Counting the levels of an electron and the charges 5 and −4 under −0.125 at R = 12

An electron in ℝ³ has H = −½Δ − 5/r_A + 4/r_B in atomic units, with A and B fixed 12 apart. How many states, not counting spin, lie below E = −0.125?

Intervals for energies are rounded outwards (lower ends down, upper ends up). The percentage comes from the printed numbers.

The united atom, of charge 1, has n < 2 there, or 1 states. Separate atoms, each shifted by the other charge over R, have 1 + 4 + 9 + 16 + 25 = 55 on A under −11/24. The classical phase space holds 58.2. None of this is a proof.

With ξ = (r_A+r_B)/12, η = (r_B−r_A)/12 and axial angular momentum ±m, 2r_Ar_B(H + 0.125) splits into
X = −∂(ξ²−1)∂ + m²/(ξ²−1) + 9(ξ²−1) − 12ξ and Y = −∂(1−η²)∂ + m²/(1−η²) + 9(1−η²) − 108η.
Its positive prefactor keeps the number of negative directions, so each pair of eigenvalues with αᵢ + βⱼ < 0 is one level under −0.125, whose united-atom name has l = j+m and n = i+l+1. On Laguerre and Legendre series X and Y are diagonal plus squares. Dropping all squares gives αᵢ ≥ 6(2i+m+1) − m²/4 − 14 and βⱼ ≥ l(l+1) − 108. Keeping the squares among the first N and L coefficients raises these floors, and setting the other coefficients to zero gives ceilings. That brackets the number of levels at each m:
N | L | m=0 | m=1 | m=2 | m=3 | m=4 | m≥5 | states | time
0 | 0 | 0–75 | 0–61 | 0–48 | 0–34 | 0–25 | 0–33 | 0–477 | 7 ms
2 | 3 | 2–60 | 2–44 | 2–31 | 2–20 | 1–13 | 0–7 | 16–290 | 50 ms
3 | 5 | 6–45 | 5–31 | 4–19 | 2–10 | 1–3 | 0–1 | 30–173 | 40 ms
4 | 7 | 10–31 | 8–20 | 5–10 | 3–5 | 1 | 0 | 44–103 | 50 ms
5 | 9 | 13–24 | 9–15 | 7 | 3 | 1 | 0 | 53–76 | 50 ms
6 | 12 | 15–19 | 10–11 | 7 | 3 | 1 | 0 | 57–63 | 70 ms
8 | 16 | 16–17 | 10 | 7 | 3 | 1 | 0 | 58–59 | 70 ms
12 | 22 | 16 | 10 | 7 | 3 | 1 | 0 | 58 | 0.1 s

Here are the eigenvalues, each certified to a unit in its last place, and the last β with which each α has a negative sum. All of them grow with m, so the first empty m ends the list.
m = 0: α = −7.1, 5.1, 20.5, 38.6, 58.8, 81.1, 105.3, …; β = −92.7, −62.4, −33.6, −6.5, 19.0, …. −7.1 pairs up to −6.5 (1sσ to 4fσ); 5.1 pairs up to −6.5 (2sσ to 5fσ); 20.5 pairs up to −33.6 (3sσ to 5dσ); 38.6 pairs up to −62.4 (4sσ, 5pσ); 58.8 pairs up to −62.4 (5sσ, 6pσ); 81.1 pairs up to −92.7 (6sσ).
m = 1: α = −2.0, 12.0, 28.8, 48.0, 69.4, 92.6, …; β = −77.0, −47.4, −19.4, 7.0, …. −2.0 pairs up to −19.4 (2pπ to 4fπ); 12.0 pairs up to −19.4 (3pπ to 5fπ); 28.8 pairs up to −47.4 (4pπ, 5dπ); 48.0 pairs up to −77.0 (5pπ); 69.4 pairs up to −77.0 (6pπ).
m = 2: α = 3.2, 18.8, 37.0, 57.3, 79.7, …; β = −60.7, −31.8, −4.5, 21.2, …. 3.2 pairs up to −4.5 (3dδ to 5gδ); 18.8 pairs up to −31.8 (4dδ, 5fδ); 37.0 pairs up to −60.7 (5dδ); 57.3 pairs up to −60.7 (6dδ).
m = 3: α = 8.5, 25.5, 44.9, …; β = −43.9, −15.7, 11.1, …. 8.5 pairs up to −15.7 (4fφ, 5gφ); 25.5 pairs up to −43.9 (5fφ).
m = 4: α = 13.8, 32.2, …; β = −26.5, 1.3, …. 13.8 pairs up to −26.5 (5gγ).
m = 5: α = 19.2, …; β = −8.3, …. No sum is negative.
That makes exactly 16 + 2×(10 + 7 + 3 + 1) = 58 states.

Compared with the united atom, 36 levels have sunk below −0.125. The last level in is 5gδ, in [−0.1347, −0.1346], and the first out is 6dπ, in [−0.1228, −0.1227]. Phase space was 0.34% too high.

At R = 6, X's last terms become 2.25(ξ²−1) − 6ξ, and Y's 2.25(1−η²) − 54η.
m = 0: α = −4.2, 2.2, 11.3, 22.5, 35.5, 50.1, …; β = −43.7, −23.4, −4.4, 13.1, …. −4.2 pairs up to −4.4 (1sσ to 3dσ); 2.2 pairs up to −4.4 (2sσ to 4dσ); 11.3 pairs up to −23.4 (3sσ, 4pσ); 22.5 pairs up to −23.4 (4sσ, 5pσ); 35.5 pairs up to −43.7 (5sσ).
m = 1: α = −2.0, 6.0, 16.3, 28.4, 42.3, …; β = −33.0, −13.2, 5.1, …. −2.0 pairs up to −13.2 (2pπ, 3dπ); 6.0 pairs up to −13.2 (3pπ, 4dπ); 16.3 pairs up to −33.0 (4pπ); 28.4 pairs up to −33.0 (5pπ).
m = 2: α = 0.3, 9.7, 21.0, 34.1, …; β = −21.6, −2.4, 15.4, …. 0.3 pairs up to −2.4 (3dδ, 4fδ); 9.7 pairs up to −21.6 (4dδ); 21.0 pairs up to −21.6 (5dδ).
m = 3: α = 2.7, 13.3, …; β = −9.6, 9.2, …. 2.7 pairs up to −9.6 (4fφ).
m = 4: α = 5.2, …; β = 3.2, …. No sum is negative.
That makes exactly 11 + 2×(6 + 4 + 1) = 33 states. From R = 12, the list loses 15 levels.